Choosing moments to bound the energy of a C₂₂H₁₆ hydrocarbon with four hexagons in the Hubbard model

The molecule is C₂₂H₁₆, with the SMILES C=C1C=CC(=CC2=CC3=CC4=CC=CC=C4C=C3C=C2)C=C1. Its 22 carbons, numbered in that order, have one π orbital each, and the 25 bonds are 1–2–…–20, 21–22, 2–22, 5–21, 7–20, 9–18 and 11–16. The Hamiltonian is H = −t Σ hᵢⱼ + U Σ nᵢ↑nᵢ↓, where hᵢⱼ = Σσ (c†ᵢσ cⱼσ + h.c.) hops along a bond. Here t = 1 and U = 1.5, so energies are in units of t.

E₀ is the lowest energy of this finite lattice model with 22 π electrons. Which of nine families of constraints raise a lower bound on it most cheaply?

Bounds are rounded outwards (lower ones down, upper ones up). Unless stated otherwise, gaps and percentages come from the printed numbers.

The Hückel levels are ±2.437, ±2.223, ±2.033, ±1.661, ±1.414, ±1.350, ±1.060, ±1 (twice), ±0.482 and ±0.224, so 22 free electrons close a shell below a gap of 0.448, at a total of −29.77. With the interaction, the best determinant found, which breaks spin symmetry with |n↑ − n↓| up to 0.52, gives E₀ ≤ −21.543, and a matrix-product state of bond dimension 200 gives E₀ ≤ −22.394. Their difference, 0.851, serves as the correlation energy.

A ground state makes the matrix ⟨A†B⟩ positive semidefinite for A, B in any list of operators, and has ⟨A†(Σnᵢ − 22)⟩ = 0, so the least ⟨H⟩ under these conditions is a lower bound. The first list has 1, cᵢσ, nᵢ, nᵢ↑nᵢ↓, cᵢ↑cᵢ↓, the spins Sᵢ and their adjoints. Averaging over spin rotations, particle–hole conjugation and the symmetry (3↔22, 4↔21) leaves 893 unknown moments, and the bound is −29.769, which up to rounding is no better than dropping the interaction. No state has the optimal moments found. They make atom 2 empty, single and double with probabilities p₀ = 0.000, p₁ = 1.000 and p₂ = 0.000, for which Cauchy–Schwarz limits √(⟨h₁₂⟩² + ⟨h₂₃⟩² + ⟨h₂,₂₂⟩²) to √(8p₁)(√p₀ + √p₂) = 0.00, yet they have √(1.481² + 0.927² + 0.927²) = 1.98.

At atom 2 the equations of motion are
  [c₂↑, H] = −c₁↑ − c₃↑ − c₂₂↑ + 1.5n₂↓c₂↑,
  [n₂↓c₂↑, H] = 1.5n₂↓c₂↑ − (n₂↓c₁↑ − S⁻₂c₁↓ + c†₁↓c₂↑c₂↓) − (n₂↓c₃↑ − S⁻₂c₃↓ + c†₃↓c₂↑c₂↓) − (n₂↓c₂₂↑ − S⁻₂c₂₂↓ + c†₂₂↓c₂↑c₂↓).
They suggest some of these nine candidates, each taken together with adjoints, spin-rotated images and i ↔ j:
- Hubbard operators: nᵢ↓cᵢ↑ on the 22 atoms
- bond hops: c†ᵢσ cⱼσ′ on the 25 bonds
- bond pairs: cᵢσ cⱼσ′ on the 25 bonds
- spin-dressed electrons: Sᶻᵢcⱼ↑ + S⁻ᵢcⱼ↓ on the 25 bonds
- pair-dressed holes: c†ⱼ↓cᵢ↑cᵢ↓ on the 25 bonds
- exchange operators: Sᵢ·Sⱼ on the 25 bonds
- two-site density matrices: ρ ⪰ 0 on the 25 bonds
- three-site density matrices: ρ ⪰ 0 on the 35 connected triples
- stationarity conditions: ⟨[H, A†B]⟩ = 0, true of any eigenstate, for A and B of the form cᵢ↑ or nᵢ↓cᵢ↑

Each round tries every candidate left. The table gives the share of the remaining gap that it closes, and in brackets the moments that it adds. Of those that close at least 2% and a third of the round's largest share, the best per added moment is kept. A row ends when its family is kept, and too large means over 3500 moments. Nothing tried in round 4 reaches 2%, so we stop there. Figures for sets whose bounds aren't printed use unrounded values.

candidate | round 1 | round 2 | round 3 | round 4
Hubbard operators | 91% (283)
bond hops | 74% (1319) | 0% (1319) | too large | too large
bond pairs | 39% (474) | 0% (474) | 0% (443) | too large
spin-dressed electrons | 0% (866) | 51% (1246)
pair-dressed holes | 43% (815) | 8% (1217) | too large | too large
exchange operators | 0% (639) | 0% (639) | 0% (639) | too large
two-site density matrices | 28% (22) | 0% (0) | 0% (0) | 0% (0)
three-site density matrices | 60% (1112) | 7% (1030) | 8% (879)
stationarity conditions | 0% (382) | 0% (279) | 1% (279) | too large

round | added | moments | largest block | seconds for the kept set | E₀ ≥ | gap/correlation energy
1 | Hubbard operators | 1176 | 40 | 1.1 | −23.075 | 80%
2 | spin-dressed electrons | 2422 | 84 | 7.1 | −22.731 | 40%
3 | three-site density matrices | 3301 | 84 | 25 | −22.704 | 36%

The spin-dressed electrons work together with the Hubbard operators: they raise the bound by under 0.001 in round 1, but by 0.344 in round 2. Once the Hubbard operators are in, the gain from bond hops falls from 5.450 to under 0.001. Leaving one family out of the final set multiplies its gap by 3.3 (Hubbard operators), 2.0 (spin-dressed electrons) and 1.09 (three-site density matrices).

Here are some uncertified moments of the optima found, beside the symmetry-averaged trial state's. Spin correlations are left out where the energy needn't fix them yet.

moment | round 1 | round 2 | round 3 | trial state
⟨n₁↑n₁↓⟩ | 0.097 | 0.125 | 0.128 | 0.152
⟨n₂↑n₂↓⟩ | 0.189 | 0.200 | 0.201 | 0.206
⟨n₃↑n₃↓⟩ | 0.161 | 0.177 | 0.180 | 0.191
⟨n₄↑n₄↓⟩ | 0.166 | 0.181 | 0.183 | 0.193
⟨n₅↑n₅↓⟩ | 0.181 | 0.197 | 0.199 | 0.209
⟨n₆↑n₆↓⟩ | 0.133 | 0.161 | 0.164 | 0.184
⟨n₇↑n₇↓⟩ | 0.185 | 0.199 | 0.201 | 0.210
⟨h₁₂⟩ | 1.311 | 1.340 | 1.329 | 1.384
⟨h₂₃⟩ | 0.968 | 0.954 | 0.956 | 0.921
⟨h₃₄⟩ | 1.440 | 1.478 | 1.487 | 1.526
⟨h₄₅⟩ | 1.012 | 0.990 | 0.991 | 0.953
⟨h₅₆⟩ | 1.130 | 1.188 | 1.186 | 1.258
⟨h₆₇⟩ | 1.031 | 1.005 | 1.010 | 0.946
⟨h₇₈⟩ | 1.149 | 1.188 | 1.186 | 1.252
⟨S₁·S₂⟩ | – | −0.280 | −0.269 | −0.275
⟨S₂·S₃⟩ | – | −0.147 | −0.127 | −0.110
⟨S₃·S₄⟩ | – | −0.325 | −0.311 | −0.317
⟨S₄·S₅⟩ | – | −0.152 | −0.138 | −0.117
⟨S₅·S₆⟩ | – | −0.222 | −0.207 | −0.215
⟨S₆·S₇⟩ | – | −0.156 | −0.146 | −0.116

With the multipliers checked in interval arithmetic, the families kept give −22.704 ≤ E₀ ≤ −22.394. For other values of U, here is the bracket with the first list and Hubbard operators. Adding the bond pairs, two-site density matrices or stationarity conditions closes under 0.5% of it in each case.

U | 1 | 2 | 4 | 8 | 16
E₀ ≤ | −24.653 | −20.321 | −13.953 | −7.885 | −4.095
E₀ ≥ | −25.007 | −21.370 | −16.218 | −10.525 | −5.924